Ground state of 16 particles with the Yukawa repulsion exp(−3r)/r in a hard-walled disc

16 identical classical particles are confined to the disc ρ ≤ 1 in 2 dimensions. Each of the 120 pairs adds v = exp(−3r)/r, with r the straight-line distance. Enclose the lowest energy E₀ over all configurations.

Bounds, including the cost of any other n, are rounded outwards (lower ones down, upper ones up). Gaps come from the printed bounds, and shares of the gap are rounded so that they add up.

The tangent in r² at r = 1.46 gives v ≥ 0.031656 − 0.010827r² (rounded outwards). All points lie in a ball of squared radius 1, so Σ_pairs r² ≤ 256, and E₀ ≥ 1.0. A regular 16-gon at ρ = 1 has the distances 0.39, 0.765, 1.111, 1.414, 1.663, 1.848, 1.962, 2. Unrounded, they give v = 0.7950, 0.1315, 0.03210, 0.01016, 0.004097, 0.002118, 0.001418, 0.001239, so E₀ ≤ 15.64.

The best of 600 numerical descents (4 mirror lines), with its particles grouped by ρ, and with distances and energies from the unrounded positions:
particles | ρ | azimuths φ (°) | nearest r | Σv within
4 | 0.418 | 15 105 195 285 | 0.591 | 1.34668
12 | 1 | 0 31 60 90 121 150 180 211 240 270 301 330 | 0.513 | 5.69322
Pairs between rows add 4.01811. The total, verified and rounded up, gives E₀ ≤ 11.0581.

Let K(x, x′) = Σ_m K_m(ρ, ρ′) cos m(φ − φ′). If each K_m is a positive semidefinite form in a few functions of ρ, then Σ_ij K, with i = j included, is a sum of squares. Subtracting it and sharing the one-body terms among the pairs gives E₀ ≥ 120 min [v − 2K(x, x′) + W(x) + W(x′)] with W = −K(x, x)/15. With functions adapted to the trial configuration above, a semidefinite program picks K at sampled positions, and the minimum is then bounded rigorously on small cells that cover all positions. Its dual, the relaxed optimum, is a pair distribution that no configuration need have. The table gives its (uncertified) particle count and mean ρ in zones cut midway between the rows above. Gaps are relative to 16a|v′(a)| = 17.0, with a = 0.513 the median nearest distance.
functions for m = 0, 1, … | relaxed optimum | lower bound | gap | seconds
3 2 1 1 | 1.01 at 0.01, 14.99 at 1 | 5.40 | 33% | 4.2
4 2 2 2 1 1 | 1.98 at 0.29, 14.02 at 1 | 8.96 | 12% | 4.5
5 4 3 3 2 2 1 1 1 | 3.4 at 0.39, 12.6 at 1 | 10.838 | 1.3% | 5.8
7 5 5 4 4 3 3 3 2 2 1 1 1 1 | 3.96 at 0.42, 12.04 at 1 | 11.0489 | 0.054% | 6.8
9 7 7 6 6 5 5 5 4 4 3 3 2 2 2 2 1 1 1 1 | 4 at 0.42, 12 at 1 | 11.0513 | 0.040% | 6.7

A harmonic costs nothing on a thin ring where its own sum vanishes. On the trial's largest row, the unrounded angles give Σ_ij cos m(φ − φ′) = 0, 0, 0, 0.02, 0, 0, 0, 0.07, 0, 0, 0, 143.69, 0, 0 for m = 1 to 14. Of the best kernel's gap of 0.0068 (with shares from unrounded values), 28% is the trial's Σ_ij K, led by m = 4 (20%) and m = 8 (7%). Passing from sampled positions to whole cells loses 61%, and the rest is pairs above the minimum.

The number n of particles with ρ < 0.71875 is 4 in the trial and 4 in the best kernel's relaxed optimum. Once n is fixed, pairs with two, one or no particles there can have separate minima. For n = 4 a new kernel gives 6 × 0.0828605 + 48 × 0.0973472 + 66 × 0.0891231 ≥ 11.0519. One more kernel is made for n = 0 to 3 together and one for n = 5 to 16 together (22 s in all), and each n takes the best bound from any kernel, the earlier ones included:
n | E, at least
0 to 1 | 12.0200
2 | 11.6843
3 | 11.2137
4 | 11.0519
5 | 11.4417
6 | 11.9938
7 to 16 | 12.5237
Every ground state thus has n = 4, and any other n costs at least 0.15 more. In all, 11.0519 ≤ E₀ ≤ 11.0581, a gap of 0.036% against the tangent's 59%.